Is there a complete gap above band 2 of a tetragonal lattice with space group P4₂/nnm?

An atom in the infinite continuum has H = −∇² + V with

V = (sin x sin z − sin y sin z) − 2 cos x cos y cos z.

The coordinates are the phases bᵢ·r of the cell's reciprocal basis, so ∇² = ∂x² + ∂y² + 0.75∂z², with energies in units of ħ²b₁²/2m. Reciprocal vectors G = (h, j, l) have integer entries, and |G|² = h² + j² + 0.75l². Bound Δ = min E₃(k) − max E₂(k), over the whole Brillouin zone of the primitive cell.

Bounds are rounded outwards (lower ones down, upper ones up), and squared distances are rounded up. Percentages and bounds on Δ come from the printed numbers, unless marked “before rounding” or “by slope”.

Term by term V ≥ −(1×2 + 2×1) = −4, and subdividing the cell proves V ≥ v = −2.01. Treated as separate oscillators (uncertified), the wells give Δ ≈ 0.45.

well at (in units of π) | per primitive cell | V | curvatures κ | quanta √(2κ) | lowest level
(0, 0, 0) | 4 | −2.00 | 0.500, 2.00, 3.00 | 1.00, 2.00, 2.45 | 0.73
(3/2, 1/2, 1/2) | 2 | −2.00 | 1.00, 1.00, 1.50 | 1.41, 1.41, 1.73 | 0.28

Symmetry and time reversal leave 1/16 of the zone, a polyhedron with corners Γ = (0, 0, 0), Z = (0, 0, 1/2), X = (1/2, 0, 0), R = (1/2, 0, 1/2), M = (1/2, 1/2, 0) and A = (1/2, 1/2, 1/2), where |k|² ≤ 11/16. Plane waves up to a cutoff give upper bounds. On the rest H(k) ≥ d(G) = (|G| − |k|max)² − 2.01. If every d exceeds 0.5, subtracting Σ V|G⟩⟨G|V/(d − 0.5) over them (Schur) gives a lower matrix, whose levels below 0.5 are lower bounds at every k. Where a coarse search puts the edges, the two matrices give:

G² up to | waves | least d | E₂ at Γ | E₃ at M
3 | 29 | (√4 − 0.829)² − 2.01 ≈ −0.6 | ≤ 0.074, no lower bound | ≤ 0.268, no lower bound
5.75 | 81 | (√6.75 − 0.829)² − 2.01 ≈ 1.1 | [−0.048, −0.033] | [0.083, 0.152]
9.75 | 147 | (√10 − 0.829)² − 2.01 ≈ 3.4 | [−0.0389, −0.0348] | [0.1360, 0.1422]
14.75 | 277 | (√15.75 − 0.829)² − 2.01 ≈ 7.8 | [−0.036244, −0.036210] | [0.13991, 0.14021]

With 277 waves, the symmetry points and corners show that Δ ≤ 0.141 + 0.037 = 0.178:

k | levels for V = 0 | lower bands, roughly | E₂ | E₃
Γ | 0, 3/4 (×2) | −0.43 | [−0.037, −0.036] | [0.293, 0.294]
Z | 3/16 (×2), 19/16 (×8) | −0.29 | [−0.295, −0.294] | [0.404, 0.406]
X | 1/4 (×2), 1 (×4) | −0.25 | [−0.254, −0.253] | [0.369, 0.370]
R | 7/16 (×4) | −0.22 | [−0.224, −0.222] | [0.193, 0.194]
M | 1/2 (×4) | −0.17 | [−0.172, −0.171] | [0.139, 0.141]
A | 11/16 (×8) | −0.23 | [−0.039, −0.038] | [0.176, 0.178]

In between, use that H(k) − |k|² is affine in k. Cut the domain into eight cells and freeze the two lowest states of each centre. Their top Ritz value is at least E₂ and convex in k, so the corners prove E₂ ≤ 0.094:

corners (worst 6 cells) | top Ritz value there
(1/4, 1/4, 1/4), X, M, A | −0.072, −0.106, −0.070, 0.094
Γ, Z, R, (1/4, 1/4, 1/4) | 0.092, −0.217, −0.086, −0.094
(1/4, 1/4, 1/4), Z, R, A | −0.108, −0.157, −0.133, 0.091
Γ, X, (1/4, 1/4, 0), (1/4, 1/4, 1/4) | 0.091, −0.112, −0.081, −0.083
Γ, X, (1/4, 0, 1/4), (1/4, 1/4, 1/4) | 0.087, −0.100, −0.124, −0.092
(1/4, 1/4, 1/4), X, R, A | −0.081, −0.116, −0.150, 0.086

For E₃, cut the domain afresh, and in each cell add to the lower matrix a large multiple of the projector on the centre's two lowest states. That has rank two, so the least eigenvalue μ is still at most E₃. For any point c, μ − |k − c|² is concave in k, so its least value at the corners bounds the whole cell. With rounded entries this gives E₃ ≥ 0.040:

corners (worst 6 cells) | μ there | c | squared distance to c | least difference
Γ, X, R, (1/4, 1/4, 1/4) | 0.231, 0.303, 0.091, 0.209 | (0.33, 0, 0.33) | 0.191, 0.111, 0.051, 0.074 | 0.040
(1/4, 1/4, 1/4), Z, R, A | 0.239, 0.328, 0.129, 0.091 | (0.45, 0.29, 0.5) | 0.089, 0.287, 0.087, 0.047 | 0.041
(1/4, 1/4, 1/4), X, M, A | 0.211, 0.296, 0.076, 0.121 | (0.5, 0.47, 0.19) | 0.114, 0.248, 0.028, 0.073 | 0.048
(1/4, 1/4, 1/4), X, R, A | 0.200, 0.289, 0.146, 0.102 | (0.5, 0.29, 0.44) | 0.092, 0.230, 0.087, 0.047 | 0.055
(1/4, 1/4, 0), X, M, (1/4, 1/4, 1/4) | 0.215, 0.326, 0.058, 0.202 | (0.48, 0.48, 0.02) | 0.107, 0.232, 0.002, 0.146 | 0.056
(1/4, 0, 1/4), Z, R, (1/4, 1/4, 1/4) | 0.251, 0.364, 0.107, 0.232 | (0.47, 0.03, 0.47) | 0.086, 0.223, 0.003, 0.134 | 0.098

Conversely, E₂ ≥ −0.036244 at Γ and E₃ ≤ 0.14021 at M, so Δ ≤ 0.176454. The slack is the distance to that, as a share of its size. Now bisect the worst cell repeatedly, each half keeping its parent's bound if that is better. Here the corner values and distances aren't rounded. For comparison, the last column uses only that √(E + 2.01) has slope at most 1 in k, with at least as many cells.

cells | max E₂ ≤ | min E₃ ≥ | Δ ≥ | slack | time | Δ ≥, by slope
3 + 3 | 0.193 | −0.041 | −0.234 | 233% | 0.2 s | −2.277
8 + 8 | 0.094 | 0.041 | −0.053 | 130% | 0.6 s | −1.672
40 + 40 | −0.008 | 0.118 | 0.126 | 29% | 3.4 s | −0.847
200 + 200 | −0.03621 | 0.13990 | 0.17611 | 0.19% | 16 s | −0.332

So 0.17611 ≤ Δ ≤ 0.176454, and the gap is complete. Before rounding, the cutoff's uncertainty in the two levels behind the upper bound makes up nearly all of this interval. Discarding the cells whose bounds rule them out puts the maximum within 0.032 of Γ and the minimum within 0.11 of M, up to symmetry, so the gap is indirect. The oscillator estimate is about 2.6 times the gap.

The same proof at other depths gives:

V scaled by | max E₂ | min E₃ | Δ
0.25 | [0.647, 0.649] | [0.465, 0.468] | [−0.184, −0.179]
0.5 | [0.451, 0.452] | [0.406, 0.408] | [−0.046, −0.043]
0.75 | [0.219, 0.220] | [0.293, 0.294] | [0.073, 0.075]
1 | [−0.036244, −0.03621] | [0.13990, 0.14021] | [0.17611, 0.176454]

The gap opens between 0.5 and 0.75 times this depth.